Counting the levels of SH¹⁶⁺ under −128/9 at R = 1.5

An electron in ℝ³ has H = −½Δ − 16/r_A − 1/r_B in atomic units, with A and B fixed 1.5 apart. How many states, not counting spin, lie below E = −128/9?

Intervals for energies are rounded outwards (lower ends down, upper ends up). The percentage comes from the printed numbers.

The united atom, of charge 17, has n < 51/16 there, or 1 + 4 + 9 = 14 states. The classical phase space holds 9.71. None of this is a proof.

With ξ = (r_A+r_B)/1.5, η = (r_B−r_A)/1.5 and axial angular momentum ±m, 2r_Ar_B(H + 128/9) splits into
X = −∂(ξ²−1)∂ + m²/(ξ²−1) + 16(ξ²−1) − 25.5ξ and Y = −∂(1−η²)∂ + m²/(1−η²) + 16(1−η²) − 22.5η.
Its positive prefactor keeps the number of negative directions, so each pair of eigenvalues with αᵢ + βⱼ < 0 is one level under −128/9, whose united-atom name has l = j+m and n = i+l+1. On Laguerre and Legendre series X and Y are diagonal plus squares. Dropping all squares gives αᵢ ≥ 8(2i+m+1) − m²/4 − 8313/256 and βⱼ ≥ l(l+1) − 22.5. Keeping the squares among the first N and L coefficients raises these floors, and setting the other coefficients to zero gives ceilings. That brackets the number of levels at each m:
N | L | m=0 | m=1 | m=2 | m≥3 | states | time
0 | 0 | 0–17 | 0–11 | 0–6 | 0–2 | 0–55 | 1 ms
2 | 3 | 3–12 | 1–6 | 0–2 | 0 | 5–28 | 6 ms
3 | 5 | 4–8 | 3 | 1 | 0 | 12–16 | 8 ms
4 | 7 | 6 | 3 | 1 | 0 | 14 | 10 ms

Here are the eigenvalues, each certified to a unit in its last place, and the last β with which each α has a negative sum. All of them grow with m, so the first empty m ends the list.
m = 0: α = −20.0, −6.0, 11.9, 32.8, …; β = −12.9, 4.9, 18.7, 25.1, …. −20.0 pairs up to 18.7 (1sσ to 3dσ); −6.0 pairs up to 4.9 (2sσ, 3pσ); 11.9 pairs up to −12.9 (3sσ).
m = 1: α = −14.2, 2.0, 21.5, …; β = −3.1, 13.0, 24.4, …. −14.2 pairs up to 13.0 (2pπ, 3dπ); 2.0 pairs up to −3.1 (3pπ).
m = 2: α = −8.1, 10.0, …; β = 7.0, 21.4, …. −8.1 pairs up to 7.0 (3dδ).
m = 3: α = −1.9, …; β = 17.5, …. No sum is negative.
That makes exactly 6 + 2×(3 + 1) = 14 states.

The last level in is 3sσ, in [−14.71, −14.70], and the first out is 4fσ, in [−9.63, −9.62]. Phase space was 31% too low.

At R = 0.75, X's last terms become 4(ξ²−1) − 12.75ξ, and Y's 4(1−η²) − 11.25η.
m = 0: α = −11.7, −5.1, 4.9, 17.3, …; β = −5.8, 4.1, 10.5, 15.3, …. −11.7 pairs up to 10.5 (1sσ to 3dσ); −5.1 pairs up to 4.1 (2sσ, 3pσ); 4.9 pairs up to −5.8 (3sσ).
m = 1: α = −9.76, −0.98, 10.37, …; β = 0.01, 8.61, 15.18, …. −9.76 pairs up to 8.61 (2pπ, 3dπ); −0.98 pairs up to 0.01 (3pπ).
m = 2: α = −7.4, 3.0, …; β = 6.3, 14.6, …. −7.4 pairs up to 6.3 (3dδ).
m = 3: α = −4.9, …; β = 13.7, …. No sum is negative.
That makes exactly 6 + 2×(3 + 1) = 14 states.

At R = 3, X's last terms become 64(ξ²−1) − 51ξ, and Y's 64(1−η²) − 45η.
m = 0: α = −37.3, −7.6, 26.2, 63.4, …; β = −27.3, 6.4, 36.1, 56.5, …. −37.3 pairs up to 36.1 (1sσ to 3dσ); −7.6 pairs up to 6.4 (2sσ, 3pσ); 26.2 pairs up to −27.3 (3sσ).
m = 1: α = −23.5, 8.4, 44.0, …; β = −9.5, 22.4, 49.7, …. −23.5 pairs up to 22.4 (2pπ, 3dπ); 8.4 pairs up to −9.5 (3pπ).
m = 2: α = −9.6, 24.3, …; β = 8.5, 38.3, …. −9.6 pairs up to 8.5 (3dδ).
m = 3: α = 4.4, …; β = 26.6, …. No sum is negative.
That makes exactly 6 + 2×(3 + 1) = 14 states.